A Delsarte–Yudin test of an eigenspace embedding of the affine polar graph VO⁻(6, 2) with all antipodes as a ground state of 1/(r² + 1)² on S²⁶

N = 128 classical particles lie on the unit sphere in ℝ²⁷, and r is the chord between two. The energy E sums 1/(r² + 1)² over all 8128 pairs, and E₀ is its minimum. The candidate is the vertices of the affine polar graph VO⁻(6, 2), which is distance-regular with intersection array {27, 16; 1, 12}, projected on the eigenspace −5 of its adjacency matrix and normalized, together with their negatives.

Bounds are rounded outwards (lower ones down, upper ones up). Unlike other decimals, differences from a bound (also as percentages) use its printed value, and shares of the slack are rounded so that they add up.

A vertex has 27, 36 others at graph distances 1, 2. The eigenvalue equation for the inner products t_i at distance i reads 27t₁ = −5, 1 + 10t₁ + 16t₂ = −5t₁, so they are −5/27, 1/9. Their squares sum to 64/27 over all vertices, which confirms the dimension 64/(64/27) = 27. The negatives repeat each count with the opposite sign.

With t = x·y = 1 − r²/2, a pair has f(t) = 1/(3 − 2t)². The zonal polynomials of S²⁶ are P₁ = t, P₂ = (27t² − 1)/26, P₃ = (29t³ − 3t)/26, P₄ = (899t⁴ − 174t² + 3)/728, … Decimals are calculated from unrounded values, and then rounded.
t | partners n | f | P₂ | P₃ | P₄
−1 | 1 | 1/25 | 1 | −1 | 1
−5/27 | 27 | 729/8281 | −1/351 | 3655/255879 | −0.0026234
−1/9 | 36 | 81/841 | −1/39 | 107/9477 | 811/597051
1/9 | 36 | 81/625 | −1/39 | −107/9477 | 811/597051
5/27 | 27 | 729/5041 | −1/351 | −3655/255879 | −0.0026234
So E/N = ½ Σ n f = 7.227185. The candidate's structure factors S_k = 1 + Σ n P_k are S₁ = 0, S₂ = 0, S₃ = 0, S₄ = 1.9561, so it's a 3-design. Any configuration's S_k are sums of squares, and for h = Σ c_k P_k,
2E/N = 128c₀ − h(1) + Σ n (f − h) + Σ_(k≥1) c_k S_k.
A bound needs h ≤ f and c₁, c₂, … ≥ 0.

In an ideal 3-design, the 127 partners would have Σt = −1, Σt² = 101/27, Σt³ = −1. Gauss quadrature puts them at the roots of 1350t² + 351t − 37, that is at −0.3405, 0.0805, with weights 26.66, 100.34. Let h touch f nearby. The divided differences of f at −1/3, −1/3, 1/10, 1/10 are
order 0: 9/121, 9/121, 25/196, 25/196
order 1: 108/1331, 1455/11858, 125/686
order 2: 6255/65219, 5700/41503
order 3: 43650/456533
Newton's products expand as
t + 1/3 = 1/3 + P₁
(t + 1/3)² = 4/27 + (2/3) P₁ + (26/27) P₂
(t + 1/3)²(t − 1/10) = 4/405 + (193/1305) P₁ + (221/405) P₂ + (26/29) P₃
So h = 0.1165804 + 0.1592207 P₁ + 0.1445289 P₂ + 0.08572104 P₃. The slack f − h = (450/456533)(t + 1/3)²(t − 1/10)²(184 − 97t)/(3/2 − t)² is nonnegative on [−1, 1). Hence E₀/N ≥ (128c₀ − h(1))/2 ≈ (128 × 0.1165804 − 231029/456533)/2, and
7.2081 ≤ E₀/N ≤ 7.2272.

These bounds differ by 0.0191, which is 9.2% of the 0.207 saved over random positions. Of the slack, 62.5% comes from t = −1, 8.8% from t = −5/27, 15.4% from t = −1/9, 0.2% from t = 1/9 and 13.1% from t = 5/27. The candidate is not a ground state: numerical descent reaches a verified E/N ≤ 7.2144, which is below the candidate's E/N by 0.0128, or 67% of the gap. So 7.2081 ≤ E₀/N ≤ 7.2144.

Lower degrees give 6.98 (degree 1, contacts at −0.008) and 7.127 (degree 2, contacts at −1, 0.022).